Diamagnetism and the Landau bound combined

(a) A particle in the plane has H = Π² + V, where Π = p − A and ħ = 2m = 1. The field curl A is B = 9r/2, and V = r² − r. Enclose its lowest energy E₀ over all angular momenta.
(b) As in (a), with B = 6r.

Bounds are rounded outwards (lower ones down, upper ones up). Gaps and percentages come from the rounded numbers as printed.

(a) As [Π₁, Π₂] = iB, Π² − B is a square. By the diamagnetic inequality also Π² ≥ div W − W² for any radial field W, with div W = W′ + W/r. Mixing them in shares θ and 1 − θ gives H ≥ U = V + θB + (1 − θ)(div W − W²).

θ = 1 has U = r² + 7r/2, and so E₀ ≥ 0.

θ = 0 with W = 2r/3 has
  U = r² − r + (4/3 − 4r²/9) = 5r²/9 − r + 4/3
  U − 7/8 = 5r²/9 − r + 11/24 = (5/9)(r − 9/10)² + 1/120 ≥ 0
so E₀ ≥ 7/8 = 0.875.

θ = 1/2 with W = 4r/3 + 1/3 has
  U = r² − r + (1/2)(9r/2) + (1/2)(−16r²/9 − 8r/9 + 23/9 + 1/(3r)) = r²/9 + 29r/36 + 23/18 + 1/(6r)
  r(U − 2) = r³/9 + 29r²/36 − 13r/18 + 1/6 = (169/216)(r − 6/13)² + r³/9 + 5r²/216 ≥ 0
so E₀ ≥ 2.

Upper bound. Take A azimuthal, of size 3r²/2. Radial states see the potential 9r⁴/4 + r² − r. The state ψ = e^(−a²r²/2) has ⟨rⁿ⁺²⟩/⟨rⁿ⟩ = (n + 2)/(2a²) and ⟨r⟩ = √π/(2a), and kinetic energy a². So ⟨H⟩ = a² + 9/(2a⁴) + 1/a² − √π/(2a), which has a minimum near a = 1.46, and a = 3/2 gives E₀ ≤ 9/4 + 8/9 + 4/9 − √π/3 = 43/12 − √π/3 < 2.993.

So 2.000 ≤ E₀ ≤ 2.993, a gap of 32% of ⟨Π²⟩ (3.08). Numerically (uncertified) E₀ ≈ 2.9350. On the same scale the lower bounds 0.000, 0.875 and 2.000 miss it by 95%, 67% and 30%, and the upper by 1.9%.

(b) θ = 1 has U = r² + 5r, and so E₀ ≥ 0.

θ = 0 with W = r/2 has
  U = r² − r + (1 − r²/4) = 3r²/4 − r + 1
  U − 2/3 = 3r²/4 − r + 1/3 = (3/4)(r − 2/3)² ≥ 0
so E₀ ≥ 2/3 > 0.66.

θ = 2/3 with W = 3r/2 + 1 has
  U = r² − r + (2/3)·6r + (1/3)(−9r²/4 − 3r + 2 + 1/r) = r²/4 + 2r + 2/3 + 1/(3r)
  r(U − 7/3) = r³/4 + 2r² − 5r/3 + 1/3 = (r − 2/5)²(r/4 + 29/15) + (4/15)(r − 3/10)² ≥ 0
so E₀ ≥ 7/3 > 2.33.

Upper bound. Take A azimuthal, of size 2r². Radial states see the potential 4r⁴ + r² − r. The state ψ = e^(−a²r²/2) has ⟨rⁿ⁺²⟩/⟨rⁿ⟩ = (n + 2)/(2a²) and ⟨r⟩ = √π/(2a), and kinetic energy a². So ⟨H⟩ = a² + 8/a⁴ + 1/a² − √π/(2a), which has a minimum near a = 1.60, and a = 5/3 gives E₀ ≤ 25/9 + 648/625 + 9/25 − 3√π/10 < 3.65.

So 2.33 ≤ E₀ ≤ 3.65, a gap of 35% of ⟨Π²⟩ (3.72). Numerically (uncertified) E₀ ≈ 3.557. On the same scale the lower bounds 0.00, 0.66 and 2.33 miss it by 96%, 78% and 33%, and the upper by 2.5%.